BC¹⁰⁺ at a bond length of 1: bounding the electron's mean position along the axis from both sides by a moment bootstrap

An electron moves around two fixed nuclei on the z axis: A, of charge 6, at z = −0.5, and B, of charge 5, at z = 0.5. Its distances are a from A and b from B. E is the ground-state energy. In atomic units, without the constant Coulomb energy between A and B,
  H = −∇²/2 + V, with V = −6/a − 5/b.
Take it as known from a trial state that E ≤ −23.07. The trial state's other means are not bounds, however. The task is to bound the electron's mean position along the axis in the exact state, without a basis set.

Use the prolate spheroidal coordinates λ = a + b and μ = a − b, and let p = λ² − μ², so that λ ≥ 1, −1 ≤ μ ≤ 1 and V = 2μ/p − 22λ/p. The lowest state is unique and has no nodes, so it is a function of λ and μ. With Δ = ∇²,
  |∇λ|² = 4(λ² − 1)/p, |∇μ|² = 4(1 − μ²)/p, ∇λ·∇μ = 0, Δλ = 8λ/p, Δμ = −8μ/p.
The quantity to bound is the mean of O = λμ/2. In the trial state, which comes from a large variational calculation, this mean is about −0.473 (computed).

Let ψ be the lowest state, ⟨X⟩ the mean of X with weight |ψ|², and g = ∇ ln ψ. For any function f, ⟨f(H − E)⟩ = 0, which after integrating by parts reads
  ⟨f|g|²/2 + f(V − E) − Δf/4⟩ = 0.
For any vector field Y, integrating by parts gives
  ⟨Y·g + div Y/2⟩ = 0,
where div(h∇v) = ∇h·∇v + hΔv. Here Y and ∇f must stay bounded near the charges, have no jumps, and grow at most like a power, so that no boundary term is left. The bootstrap keeps a few of these identities, forgets that they come from a wave function, and allows any probability distribution of the configuration and of g that satisfies them. The bound is the most extreme mean of any allowed distribution. An identity that this distribution already satisfies can't improve it alone. One that it violates may not either, if other distributions tie with it. To prove a bound, add the identities with multipliers, so that f and Y become sums. Completing the square in g gives
  ⟨f(V − E) − Δf/4 + div Y/2 − |Y|²/(2f)⟩ ≤ 0, provided that f ≥ 0.
As f ≥ 0, this stays true with E raised to −23.07. Call the function in these brackets U. Then if O + U ≥ C everywhere, ⟨O⟩ ≥ C, and if O − U ≤ C everywhere, ⟨O⟩ ≤ C. “Proved” means that this was verified rigorously for all configurations by Bernstein subdivision. Proved bounds are rounded outwards. Limits are for ε → 0⁺, and a vanishing probability can still add to a mean that is large there. The distributions are rounded, so they meet even the kept identities only to within about 3% of their terms.

Each round scans a list of 26 simple identities for single additions, taking each f with its matching Y. It also looks for groups, by adding all the identities up to some degree and, if they gain, dropping the least useful in turn. It sets aside additions that gain too little, are numerically doubtful, or would bring more than 6 new identities or 14 in all. Of the rest it keeps the one with the largest estimate of ln(old gap/new gap)/(n + 1), even if another has a better bound. Here n is the number of identities added, and the gap is to the trial state's mean of O. Any other additions shown are picked afterwards, and only if their bounds are worse and don't nearly tie. The tests on the distributions also come afterwards, and play no part in the choice.

First the lower bound. Start with (1) and (2):
  (1) f = 1: ⟨|g|²⟩/2 + 2⟨μ/p⟩ − 22⟨λ/p⟩ − E = 0.
  (2) Y = ∇λ: ⟨∇λ·g⟩ + 4⟨λ/p⟩ = 0.
No bound is found with these alone, so the search first adds (3) and (4):
  (3) Y = μ∇μ: ⟨μ∇μ·g⟩ + 2⟨1/p⟩ − 6⟨μ²/p⟩ = 0.
  (4) f = λ: ⟨λ|g|²⟩/2 − 2⟨λ/p⟩ − 22⟨λ²/p⟩ + 2⟨λμ/p⟩ − E⟨λ⟩ = 0.
With f = 0.022λ − 0.003 and Y = 0.07∇λ − 0.09μ∇μ, ⟨O⟩ ≥ −0.657 is proved.
The allowed distribution with the smallest ⟨O⟩ is about this one (computed), which no wave function has:
  probability 0.53 at λ = 1.092, μ = −0.85 (0.12 from A), with g = −3.33∇λ − 3.64∇μ
  probability 0.47 at λ = 1.62, μ = −1 (on the axis, 0.31 from A), with g = −2.14∇λ − 2.76∇μ
  probability 0.053ε at λ = 1/ε + 1, μ = −1 (far away, on the axis, on the side of A), with g = 0

Round 1. Some of the candidate identities, tested on this distribution with E = −23.07:
  (5) Y = μ∇λ: ⟨μ∇λ·g⟩ + 4⟨λμ/p⟩ = 0.
    Here the left side is 6.48 − 6.06 ≈ 0.42.
  (6) f = λμ²: ⟨λμ²|g|²⟩/2 − 2⟨λ/p⟩ + 4⟨λμ²/p⟩ − 22⟨λ²μ²/p⟩ + 2⟨λμ³/p⟩ − E⟨λμ²⟩ = 0.
    Here the left side is 17.3 − 3.4 + 5.4 − 38.1 − 2.5 + 28.4 ≈ 7.1.
  (7) Y = ∇μ: ⟨∇μ·g⟩ − 4⟨μ/p⟩ = 0.
    Here the left side is −4.56 + 4.99 ≈ 0.43.
  (8) Y = λμ²∇λ: ⟨λμ²∇λ·g⟩ + 6⟨λ²μ²/p⟩ − 2⟨μ²/p⟩ = 0.
    Here the left side is −8.8 + 10.4 − 2.2 ≈ −0.6.
Adding identities to those kept so far would give (computed):
  (5): ⟨O⟩ ≥ −0.644
  (7): ⟨O⟩ ≥ −0.641
  (6) and (8): ⟨O⟩ ≥ −0.543
Keep (6) and (8). Leaving one of them out would give, for example (computed):
  (6) alone: ⟨O⟩ ≥ −0.565
  (8) alone: no gain (meaning under about 1% of what is left to gain)
With f = 0.006 + 0.0046λ + 0.03λμ² and Y = (0.07 + 0.05λμ²)∇λ − 0.12μ∇μ, ⟨O⟩ ≥ −0.547 is proved.
The allowed distribution with the smallest ⟨O⟩ is about this one (computed), which no wave function has:
  probability 0.57 at λ = 1.099, μ = −0.72 (0.19 from A), with g = −3.5∇λ − 3.07∇μ
  probability 0.43 at λ = 1.29, μ = −1 (on the axis, 0.15 from A), with g = −2.66∇λ − 2.37∇μ
  probability 0.17ε at λ = 1/ε + 1, μ = −0.48 (far away, on the side of A), with g = −∇λ

Round 2. Some of the candidate identities, tested on this distribution with E = −23.07:
  (9) f = μ: ⟨μ|g|²⟩/2 + 2⟨μ/p⟩ − 22⟨λμ/p⟩ + 2⟨μ²/p⟩ − E⟨μ⟩ = 0.
    Here the left side is −14.5 − 2.5 + 32.8 + 2.2 − 19.4 ≈ −1.4.
  (5) as above.
    Here the left side is 6.31 − 5.96 ≈ 0.35.
  (10) Y = λ∇λ: ⟨λ∇λ·g⟩ + 6⟨λ²/p⟩ − 2⟨1/p⟩ = 0.
    Here the left side is −9.2 + 12.5 − 2.9 ≈ 0.4.
  (11) f = λμ: ⟨λμ|g|²⟩/2 + 2⟨λμ²/p⟩ − 22⟨λ²μ/p⟩ − E⟨λμ⟩ = 0.
    Here the left side is −17.3 + 2.6 + 39.5 − 25.1 ≈ −0.3.
  (12) Y = λμ∇λ: ⟨λμ∇λ·g⟩ + 6⟨λ²μ/p⟩ − 2⟨μ/p⟩ = 0.
    Here the left side is 8.1 − 10.8 + 2.5 ≈ −0.2.
  (13) Y = λ∇μ: ⟨λ∇μ·g⟩ − 4⟨λμ/p⟩ = 0.
    Here the left side is −5.37 + 5.96 ≈ 0.59.
  (14) Y = λμ∇μ: ⟨λμ∇μ·g⟩ + 2⟨λ/p⟩ − 6⟨λμ²/p⟩ = 0.
    Here the left side is 3.87 + 3.49 − 7.84 ≈ −0.48.
  (7) as above.
    Here the left side is −4.89 + 4.97 ≈ 0.08.
Adding identities to those kept so far would give (computed):
  (11) and (12): ⟨O⟩ ≥ −0.536
  (5), (9), (10) and (13): ⟨O⟩ ≥ −0.490
  (14): ⟨O⟩ ≥ −0.520
  (7): ⟨O⟩ ≥ −0.541
Keep (5), (9), (10) and (13). Leaving one of them out would give, for example (computed):
  (5), (9) and (10) alone: ⟨O⟩ ≥ −0.526
  (5), (9) and (13) alone: ⟨O⟩ ≥ −0.519
With f = 0.003 + 0.0643λ − 0.07μ + 0.0047λμ² and Y = (0.0573 + 0.2λ − 0.2μ − 0.006λμ²)∇λ + (0.18λ − 0.216μ)∇μ, ⟨O⟩ ≥ −0.4908 is proved.
The allowed distribution with the smallest ⟨O⟩ is about this one (computed), which no wave function has:
  probability 0.66 at λ = 1.274, μ = −0.77 (0.25 from A), with g = −3.24∇λ − 2.78∇μ
  probability 0.19 at λ = 1, μ = −0.6 (between A and B, 0.20 from A), with g = −3.38∇λ − 2.79∇μ
  probability 0.15 at λ = 1.12, μ = −1 (on the axis, 0.060 from A), with g = −3.16∇λ − 2.78∇μ
  probability 0.059ε at λ = 1/ε + 1, μ = −0.94 (far away, on the side of A), with g = −2.84∇λ − 2.63∇μ

Round 3. Some of the candidate identities, tested on this distribution with E = −23.07:
  (14) as above.
    Here the left side is 4.12 + 3.55 − 7.51 ≈ 0.16.
  (15) Y = μ³∇λ: ⟨μ³∇λ·g⟩ + 4⟨λμ³/p⟩ = 0.
    Here the left side is 4.26 − 4.39 ≈ −0.13.
  (16) f = μ³: ⟨μ³|g|²⟩/2 − 6⟨μ/p⟩ + 12⟨μ³/p⟩ − 22⟨λμ³/p⟩ + 2⟨μ⁴/p⟩ − E⟨μ³⟩ = 0.
    Here the left side is −9.3 + 7.6 − 11.4 + 24.1 + 1.7 − 11.4 ≈ 1.3.
  (7) as above.
    Here the left side is −5.02 + 5.04 ≈ 0.02.
  (11) as above.
    Here the left side is −18.2 + 2.5 + 37.8 − 22.7 ≈ −0.6.
  (12) as above.
    Here the left side is 7.8 − 10.3 + 2.5 ≈ 0.0.
Adding identities to those kept so far would give (computed):
  (14): ⟨O⟩ ≥ −0.4901
  (15) and (16): ⟨O⟩ ≥ −0.4852
  (7): ⟨O⟩ ≥ −0.4901
  (11) and (12): ⟨O⟩ ≥ −0.4867
Keep (15) and (16). Leaving one of them out would give, for example (computed):
  (15) alone: ⟨O⟩ ≥ −0.4899
  (16) alone: ⟨O⟩ ≥ −0.4854
With f = −0.0008 + 0.0606λ − 0.065μ + 0.0077λμ² + 0.005μ³ and Y = (0.0515 + 0.19λ − 0.17μ + 0.001λμ² + 0.007μ³)∇λ + (0.17λ − 0.192μ)∇μ, ⟨O⟩ ≥ −0.4858 is proved.
The allowed distribution with the smallest ⟨O⟩ is about this one (computed), which no wave function has:
  probability 0.595 at λ = 1.174, μ = −0.92 (0.13 from A), with g = −3.19∇λ − 2.81∇μ
  probability 0.33 at λ = 1.144, μ = −0.49 (0.33 from A), with g = −3.45∇λ − 2.83∇μ
  probability 0.04 at λ = 1.963, μ = −0.74 (0.61 from A), with g = −3.18∇λ − 2.76∇μ
  probability 0.028 at λ = 1, μ = −0.84 (between A and B, 0.080 from A), with g = −3.26∇λ − 2.83∇μ
  probability 0.007 at λ = 1.15, μ = −0.9 (0.13 from A), with g = −3.2∇λ − 2.81∇μ
  probability 0.067ε at λ = 1/ε + 1, μ = −0.87 (far away, on the side of A), with g = −2.87∇λ − 2.56∇μ

Round 4. Some of the candidate identities, tested on this distribution with E = −23.07:
  (17) f = λ²: ⟨λ²|g|²⟩/2 + 2⟨1/p⟩ − 6⟨λ²/p⟩ − 22⟨λ³/p⟩ + 2⟨λ²μ/p⟩ − E⟨λ²⟩ = 0.
    Here the left side tends to +∞.
  (7) as above.
    Here the left side is −4.99 + 5.13 ≈ 0.14.
  (18) Y = λ²∇μ: ⟨λ²∇μ·g⟩ − 4⟨λ²μ/p⟩ = 0.
    Here the left side is −6.73 + 6.99 ≈ 0.26.
  (11) as above.
    Here the left side is −18.2 + 2.6 + 38.4 − 22.5 ≈ 0.3.
  (12) as above.
    Here the left side is 7.9 − 10.5 + 2.6 ≈ 0.0.
  (19) Y = λ²∇λ: ⟨λ²∇λ·g⟩ + 8⟨λ³/p⟩ − 4⟨λ/p⟩ = 0.
    Here the left side tends to −∞.
Adding identities to those kept so far would give (computed):
  (18): ⟨O⟩ ≥ −0.4850
  (11) and (12): ⟨O⟩ ≥ −0.4832
  (17) and (19): ⟨O⟩ ≥ −0.4831
  (7) and (17): ⟨O⟩ ≥ −0.4812
Keep (7) and (17). Leaving one of them out would give, for example (computed):
  (17) alone: ⟨O⟩ ≥ −0.4831
  (7) alone: ⟨O⟩ ≥ −0.4844
With f = 0.06679 + 0.0374λ − 0.106μ + 0.002λ² + 0.0017λμ² + 0.001μ³ and Y = (0.2318 + 0.145λ − 0.28μ − 0.018λμ² − 0.02μ³)∇λ + (0.14 + 0.13λ − 0.3171μ)∇μ, ⟨O⟩ ≥ −0.4816 is proved.

Now the upper bound. Start with (1) and (2).
No bound is found with these alone, so the search first adds (4).
With f = 0.022λ − 0.021 and Y = 0.02∇λ, ⟨O⟩ ≤ 0.93 is proved.
The allowed distribution with the largest ⟨O⟩ is about this one (computed), which no wave function has:
  probability 0.962 at λ = 1.059, μ = 1 (on the axis, 0.030 from B), with g = −8.7∇λ
  probability 0.038 at λ = 21, μ = 1 (on the axis, 10 from B), with g = −0.0454∇λ

Round 1. Some of the candidate identities, tested on this distribution with E = −23.07:
  (5) as above.
    Here the left side is −33.5 + 33.6 ≈ 0.1.
  (18) as above.
    Here the left side is 0 − 35.7 ≈ −35.7.
  (7) as above.
    Here the left side is 0 − 31.7 ≈ −31.7.
  (3) as above.
    Here the left side is 0 + 15.8 − 47.5 ≈ −31.7.
  (9) as above.
    Here the left side is 146 + 16 − 185 + 16 + 23 ≈ 16.
Adding identities to those kept so far would give (computed):
  (5): no gain
  (18): ⟨O⟩ ≤ 0.76
  (7): ⟨O⟩ ≤ 0.79
  (3) and (9): ⟨O⟩ ≤ 0.07
Keep (3) and (9). Leaving one of them out would give, for example (computed):
  (3) alone: ⟨O⟩ ≤ 0.34
  (9) alone: no gain
With f = 0.15 + 0.022λ + 0.02μ and Y = 0.55∇λ − 0.48μ∇μ, ⟨O⟩ ≤ 0.09 is proved.

Round 2. Some of the candidate identities:
  (20) Y = μ³∇μ: ⟨μ³∇μ·g⟩ + 6⟨μ²/p⟩ − 10⟨μ⁴/p⟩ = 0.
Adding identities to those kept so far would give (computed):
  (10): ⟨O⟩ ≤ 0.02
  (5): no gain
  (20): ⟨O⟩ ≤ −0.14
  (7): no gain
  (13): no gain
Keep (20). With f = 0.17 + 0.022λ + 0.02μ and Y = 0.596∇λ + (0.24μ³ − 0.75μ)∇μ, ⟨O⟩ ≤ −0.12 is proved.
The allowed distribution with the largest ⟨O⟩ is about this one (computed), which no wave function has:
  probability 0.69 at λ = 1.123, μ = −0.73 (0.20 from A), with g = −3.31∇λ − 2.52∇μ
  probability 0.2 at λ = 1.33, μ = 1 (on the axis, 0.17 from B), with g = −2.72∇λ + 2.33∇μ
  probability 0.11 at λ = 1.2, μ = −1 (on the axis, 0.10 from A), with g = −3.38∇λ − 2.89∇μ
  probability 0.15ε at λ = 1/ε + 1, μ = 1 (far away, on the axis, on the side of B), with g = 0

Round 3. Some of the candidate identities, tested on this distribution with E = −23.07:
  (7) as above.
    Here the left side is −4.46 + 2.73 ≈ −1.73.
  (5) as above.
    Here the left side is 1.70 − 2.92 ≈ −1.22.
  (21) f = μ²: ⟨μ²|g|²⟩/2 − 2⟨1/p⟩ + 6⟨μ²/p⟩ − 22⟨λμ²/p⟩ + 2⟨μ³/p⟩ − E⟨μ²⟩ = 0.
    Here the left side is 11.4 − 2.9 + 6.1 − 26.7 − 0.7 + 15.6 ≈ 2.8.
  (22) Y = μ²∇λ: ⟨μ²∇λ·g⟩ + 4⟨λμ²/p⟩ = 0.
    Here the left side is −5.41 + 4.85 ≈ −0.56.
  (23) Y = μ²∇μ: ⟨μ²∇μ·g⟩ + 4⟨μ/p⟩ − 8⟨μ³/p⟩ = 0.
    Here the left side is −2.38 − 2.73 + 2.87 ≈ −2.24.
  (17) as above.
    Here the left side tends to +∞.
  (13) as above.
    Here the left side is −5.01 + 2.92 ≈ −2.09.
  (10) as above.
    Here the left side is −8.4 + 12.1 − 2.9 ≈ 0.8.
Adding identities to those kept so far would give (computed):
  (5), (7), (17), (21), (22) and (23): ⟨O⟩ ≤ −0.42
  (13): ⟨O⟩ ≤ −0.15
  (10): ⟨O⟩ ≤ −0.16
  (5): ⟨O⟩ ≤ −0.15
Keep (5), (7), (17), (21), (22) and (23). Leaving one of them out would give, for example (computed):
  (5), (7), (17), (21) and (22) alone: ⟨O⟩ ≤ −0.29
  (5), (7), (21), (22) and (23) alone: ⟨O⟩ ≤ −0.31
With f = 0.23907 − 0.021λ + 0.3165μ + 0.0034λ² + 0.163μ² and Y = (0.629 + 0.9μ + 0.5μ²)∇λ + (0.28 − 0.29μ − 0.9μ² − 0.5μ³)∇μ, ⟨O⟩ ≤ −0.419 is proved.
One more round was tried, but did not end in a better proved bound.

Together, −0.4816 ≤ ⟨O⟩ ≤ −0.419.